Quantum Max Cut on a graph with 7 vertices and 8 edges

On 7 qubits, hᵢⱼ = (1 − SWAPᵢⱼ)/2 projects on a singlet. Bound the top eigenvalue λ of Σ hᵢⱼ over the 8 edges 1–2, 2–3, 3–4, 3–7, 4–5, 5–6, 5–7, 6–7.

Bounds are rounded outwards (lower ones down, upper ones up). Percentages come from the printed bounds, and the share of λ that the matching achieves is rounded down.

Any state's score bounds λ from below. A maximum cut, {1,3,5,6} | {2,4,7}, misses 5–6, and scores 7/2 as a product state. Singlets on the matching 2–3, 4–5, 6–7 leave 1/4 on the other edges, and score 3 + 5/4 = 4.25.

From above, a star of d edges has Σh ≤ (d+1)/2, so the positive parts of 2⟨h⟩ − 1 form a fractional matching. Its dual, yᵢ + yⱼ ≥ 1 with y = 1/2 on every vertex, gives λ ≤ (8 + 3.5)/2 = 5.75.

Squares of Hermitian operators are nonnegative, and expand by h² = h and {hᵢⱼ, hᵢₖ} = (hᵢⱼ + hᵢₖ − hⱼₖ)/2.
  (7 − 6h₁₂ − 3h₂₃)² = 49 − 39h₁₂ − 24h₂₃ − 9h₁₃, weight 8
  (9 − 3h₂₃ − 4h₃₄ − 6h₃₇)² = 81 − 30h₂₃ − 38h₃₄ − 51h₃₇ − 6h₂₄ − 9h₂₇ − 12h₄₇, weight 4
  (4 − 2h₃₄ − 3h₄₅)² = 16 − 9h₃₄ − 12h₄₅ − 3h₃₅, weight 17
  (4 − 3h₄₅ − 2h₅₆ − h₅₇)² = 16 − 10.5h₄₅ − 8h₅₆ − 4.5h₅₇ − 3h₄₆ − 1.5h₄₇ − h₆₇, weight 10
  (4 − 3h₃₇ − h₅₇ − 2h₆₇)² = 16 − 10.5h₃₇ − 4.5h₅₇ − 8h₆₇ − 1.5h₃₅ − 3h₃₆ − h₅₆, weight 10
  (3 − 2(h₅₆ + h₅₇ + h₆₇))² = 9 − 6(h₅₆ + h₅₇ + h₆₇), weight 37
The weighted sum is ≥ 0, with constant 8×49 + 4×81 + 17×16 + 10×16 + 10×16 + 37×9 = 1641. Dropping non-edges, each coefficient of −h should reach 312:
  1–2: 8×39 = 312
  2–3: 8×24 + 4×30 = 312
  3–4: 4×38 + 17×9 = 305, short by 7
  3–7: 4×51 + 10×10.5 = 309, short by 3
  4–5: 17×12 + 10×10.5 = 309, short by 3
  5–6: 10×8 + 10×1 + 37×6 = 312
  5–7: 2×10×4.5 + 37×6 = 312
  6–7: 10×1 + 10×8 + 37×6 = 312
Since h ≤ 1, λ ≤ (1641 + 13)/312 < 5.3013.

Diagonalization certifies 4.95237 ≤ λ ≤ 4.95238. Measured from the lower end, the stars are 16% off and these squares 7.0%. At level k of a hierarchy, a semidefinite program finds the best sum of squares of degree-k polynomials in Paulis or swaps:
  Pauli level 1 (21 moments): λ ≤ 6.7783, 37% off
  swap level 1 (126 moments): λ ≤ 5.0033, 1.0% off
  Pauli level 2 (126 moments): λ ≤ 4.9687, 0.33% off
  swap level 2 (231 moments, 2 s): λ ≤ 4.95238, <0.001% off

Uncertified ⟨h⟩ at swap level 1 (in brackets, the top eigenstate): 0.92 (0.93) on 1–2, 0.51 (0.50) on 2–3, 0.61 (0.60) on 3–4, 0.75 (0.74) on 3–7, 0.81 (0.81) on 4–5, 0.39 (0.33) on 5–6, 0.55 (0.61) on 5–7, 0.45 (0.43) on 6–7. The relaxation puts 7.589 on the 21 pairs within {1…7}, where a total spin ≥ 1/2 allows (7 − 1)(7 + 3)/8 = 7.5. That constraint alone gives 4.9931, closing 20% of the gap.

Total spin 7/2 scores 0. For each lower total spin S, the top eigenvalue, and its bound from swap level 1 with ⟨hS²⟩ = S(S+1)⟨h⟩ imposed:
  S = 5/2, irrep [6,1], dimension 7 − 1 = 6: 2.465; bound 2.466
  S = 3/2, irrep [5,2], dimension 21 − 7 = 14: 4.110; bound 4.161
  S = 1/2, irrep [4,3], dimension 35 − 21 = 14: 4.952; bound 4.981
Only S = 1/2 has a bound reaching λ.

By the printed squares alone, the matching achieves 4.25/5.3013 ≥ 80.1% of λ.